Order of two Bloch levels at Γ in a hexagonal lattice with plane group p3m1

A particle in the infinite continuum has H = −∇² + V, with

V = −0.1 C₁ − 0.1 C₂ + 0.05 C₃
C₁ = cos x + cos y + cos(x − y)
C₂ = sin x − sin y − sin(x − y)
C₃ = cos(3x − 2y) + cos(3x − y) + cos(2x − 3y) + cos(2x + y) + cos(x − 3y) + cos(x + 2y)

The coordinates are the phases bᵢ·r of the cell's reciprocal basis, so ∇² = ∂x² + ∂x∂y + ∂y², with energies in units of ħ²b₁²/2m. Reciprocal vectors G = (h, j) have integer entries, and |G|² = h² + hj + j².

At Bloch vector k = (0, 0), sector A is even under (x, y) → (−x + y, y) and (−y, −x). Sector B is odd under (−x + y, y) and (x, x − y). Bound their lowest levels, E_A and E_B, and Δ = E_B − E_A.

Bounds and percentage ranges are rounded outwards (lower limits down, upper ones up). Percentages, and bounds on Δ for this V, come from the printed numbers.

Term by term V ≥ −(0.1×3 + 0.1×3 + 0.05×6) = −0.9, and subdividing the cell proves V ≥ v = −0.317.

Sector A has symmetrized waves of kinetic energy 0, 1, 1, …, of which ten are needed.

function | kinetic energy t | mean square
f₁ = 1 | 0 | 1
f₂ = cos x + cos y + cos(x − y) | 1 | 3/2
f₃ = sin x − sin y − sin(x − y) | 1 | 3/2
f₄ = cos(2x − y) + cos(x − 2y) + cos(x + y) | 3 | 3/2
f₅ = cos 2x + cos 2y + cos(2x − 2y) | 4 | 3/2
f₆ = sin 2x − sin 2y − sin(2x − 2y) | 4 | 3/2
f₇ = cos(3x − 2y) + cos(3x − y) + cos(2x − 3y) + cos(2x + y) + cos(x − 3y) + cos(x + 2y) | 7 | 3
f₈ = cos 3x + cos 3y + cos(3x − 3y) | 9 | 3/2
f₉ = cos(4x − 2y) + cos(2x − 4y) + cos(2x + 2y) | 12 | 3/2
f₁₀ = cos(4x − 3y) + cos(4x − y) + cos(3x − 4y) + cos(3x + y) + cos(x − 4y) + cos(x + 3y) | 13 | 3

C₁f₁ = f₂
C₂f₁ = f₃
C₃f₁ = f₇
Vf₁ = −0.1 f₂ − 0.1 f₃ + 0.05 f₇
C₁f₂ = (3/2) f₁ + f₂ + f₄ + (1/2) f₅
C₂f₂ = −f₃ + (1/2) f₆
C₃f₂ = f₄ + f₅ + (1/2) f₇ + f₈ + f₉ + (1/2) f₁₀
Vf₂ = −0.15 f₁ − 0.1 f₂ + 0.1 f₃ − 0.05 f₄ − 0.05 f₆ + 0.025 f₇ + 0.05 f₈ + 0.05 f₉ + 0.025 f₁₀

So f₁ has energy θ = 0, and squared couplings (after normalization) w₂ = 0.1²×(3/2) = 0.015, w₃ = 0.1²×(3/2) = 0.015 and w₇ = 0.05²×3 = 0.0075. Orthogonal to f₁ and f₂, H ≥ t + v ≥ 1 − 0.317 = 0.683. So E = −0.0343 is a lower bound if the Schur complement of H − E on f₁ and f₂ is nonnegative. Each other function lowers that by at most the product of its couplings over t + v − E, which leaves [[a, b], [b, c]], with
a = 0.0343 − 0.015/0.7173 − 0.0075/6.7173 ≥ 0.01227
c = 1.40145 − 0.015/0.7173 − 0.00375/2.7173 − 0.00375/3.7173 − 0.001875/6.7173 − 0.00375/8.7173 − 0.00375/11.7173 − 0.001875/12.7173 ≥ 1.37697
|b| = |−0.15 + 0.015/0.7173 − 0.00375/6.7173| ≤ 0.12965
As a > 0 and ac ≥ b², E_A ≥ −0.0343. From above, f₁ + u f₂ has energy (−0.3 u + 1.35 u²)/(1 + 1.5 u²), and u = 0.11 gives E_A ≤ −0.0163.

Sector B starts at t = 3, 7, 7, …, of which nine are needed.

function | t | mean square
g₁ = sin(2x − y) − sin(x − 2y) − sin(x + y) | 3 | 3/2
g₂ = cos(3x − 2y) − cos(3x − y) − cos(2x − 3y) + cos(2x + y) + cos(x − 3y) − cos(x + 2y) | 7 | 3
g₃ = sin(3x − 2y) + sin(3x − y) − sin(2x − 3y) − sin(2x + y) − sin(x − 3y) − sin(x + 2y) | 7 | 3
g₄ = sin(4x − 2y) − sin(2x − 4y) − sin(2x + 2y) | 12 | 3/2
g₅ = cos(4x − 3y) − cos(4x − y) − cos(3x − 4y) + cos(3x + y) + cos(x − 4y) − cos(x + 3y) | 13 | 3
g₆ = sin(4x − 3y) + sin(4x − y) − sin(3x − 4y) − sin(3x + y) − sin(x − 4y) − sin(x + 3y) | 13 | 3
g₇ = sin(5x − 3y) + sin(5x − 2y) − sin(3x − 5y) − sin(3x + 2y) − sin(2x − 5y) − sin(2x + 3y) | 19 | 3
g₈ = sin(6x − 3y) − sin(3x − 6y) − sin(3x + 3y) | 27 | 3/2
g₉ = sin(6x − 4y) + sin(6x − 2y) − sin(4x − 6y) − sin(4x + 2y) − sin(2x − 6y) − sin(2x + 4y) | 28 | 3

C₁g₁ = (1/2) g₃
C₂g₁ = (1/2) g₂
C₃g₁ = −(1/2) g₃ − (1/2) g₆ + (1/2) g₇
Vg₁ = −0.05 g₂ − 0.075 g₃ − 0.025 g₆ + 0.025 g₇
C₁g₃ = g₁ + (1/2) g₃ + g₄ + (1/2) g₆
C₂g₃ = −(1/2) g₂ + (1/2) g₅
C₃g₃ = −g₁ − g₃ − g₄ + g₈ + (1/2) g₉
Vg₃ = −0.15 g₁ + 0.05 g₂ − 0.1 g₃ − 0.15 g₄ − 0.05 g₅ − 0.05 g₆ + 0.05 g₈ + 0.025 g₉

Here θ = 3, and w₂ = 0.05²×2 = 0.005, w₃ = 0.075²×2 = 0.01125, w₆ = 0.025²×2 = 0.00125 and w₇ = 0.025²×2 = 0.00125. Keeping g₁ and g₃, with E = 2.9955 below 7 − 0.317:
a = 0.0045 − 0.005/3.6875 − 0.00125/9.6875 − 0.00125/15.6875 ≥ 0.00293
c = 7.809 − 0.005/3.6875 − 0.0225/8.6875 − 0.01/9.6875 − 0.0025/23.6875 − 0.00125/24.6875 ≥ 7.80386
|b| = |−0.15 + 0.005/3.6875 − 0.0025/9.6875| ≤ 0.14891
As a > 0 and ac ≥ b², E_B ≥ 2.9955. From above, g₁ + u g₃ has energy (3 − 0.3 u + 13.8 u²)/(1 + 2 u²), and u = 0.019 gives E_B ≤ 2.9972.

So far 3.0118 ≤ Δ ≤ 3.0315, which already puts A lower. Now let P project on a sector's n functions of least kinetic energy, listed above or not. Ritz's upper bound ignores the rest. Schur's lower bound keeps the couplings to them, but lowers V to −0.317 among them. Aronszajn's lowers W = V + 0.317 ≥ 0 to WP(PWP)⁻¹PW, and also bounds the second level, which Temple's inequality needs.

sector | n | Ritz (upper) | Schur | Aronszajn | Temple | (upper − best lower)/splitting | time
A | 1 | 0.000 | −0.043 | −0.038 | −0.055 | 1.3% | 3 ms
A | 3 | −0.0268 | −0.0283 | −0.0282 | −0.0365 | 0.046% | 3 ms
A | 8 | −0.028120 | −0.028137 | −0.028137 | −0.028308 | 0.00056% | 3 ms
B | 1 | 3.0000 | 2.9953 | 2.9954 | 2.9949 | 0.15% | 3 ms
B | 3 | 2.99595 | 2.99573 | 2.99573 | 2.99528 | 0.0073% | 3 ms
B | 8 | 2.99573831 | 2.99573813 | 2.99573813 | 2.99573736 | 6.0×10⁻⁶% | 3 ms

Hence 3.02385813 ≤ Δ ≤ 3.02387531, and A is lower. Among all the levels at this k (uncertified), E_A is band 1.

First-order perturbation theory gives Δ = 3. Second order gives 0 − 0.03/1 − 0.0075/7 ≈ −0.031071429 for A, which is provably too low, by 0.097% to 0.098% of |Δ|. For B it gives 3 − 0.01625/4 − 0.00125/10 − 0.00125/16 ≈ 2.995734375, which is provably too low, by 0.00012% to 0.00014% of |Δ|.

By Hellmann–Feynman, ⟨C⟩ is a level's slope in that term's amplitude. Every term has mean 0 in f₁ and g₁. The means in the converged states are uncertified, and the last column is proved.

term | mean in state A | in state B | Δ without the term
C₁ | 0.30 | 0.04 | [3.01, 3.02]
C₂ | 0.21 | 0.02 | [3.01, 3.02]
C₃ | −0.05 | −0.05 | [3.02, 3.03]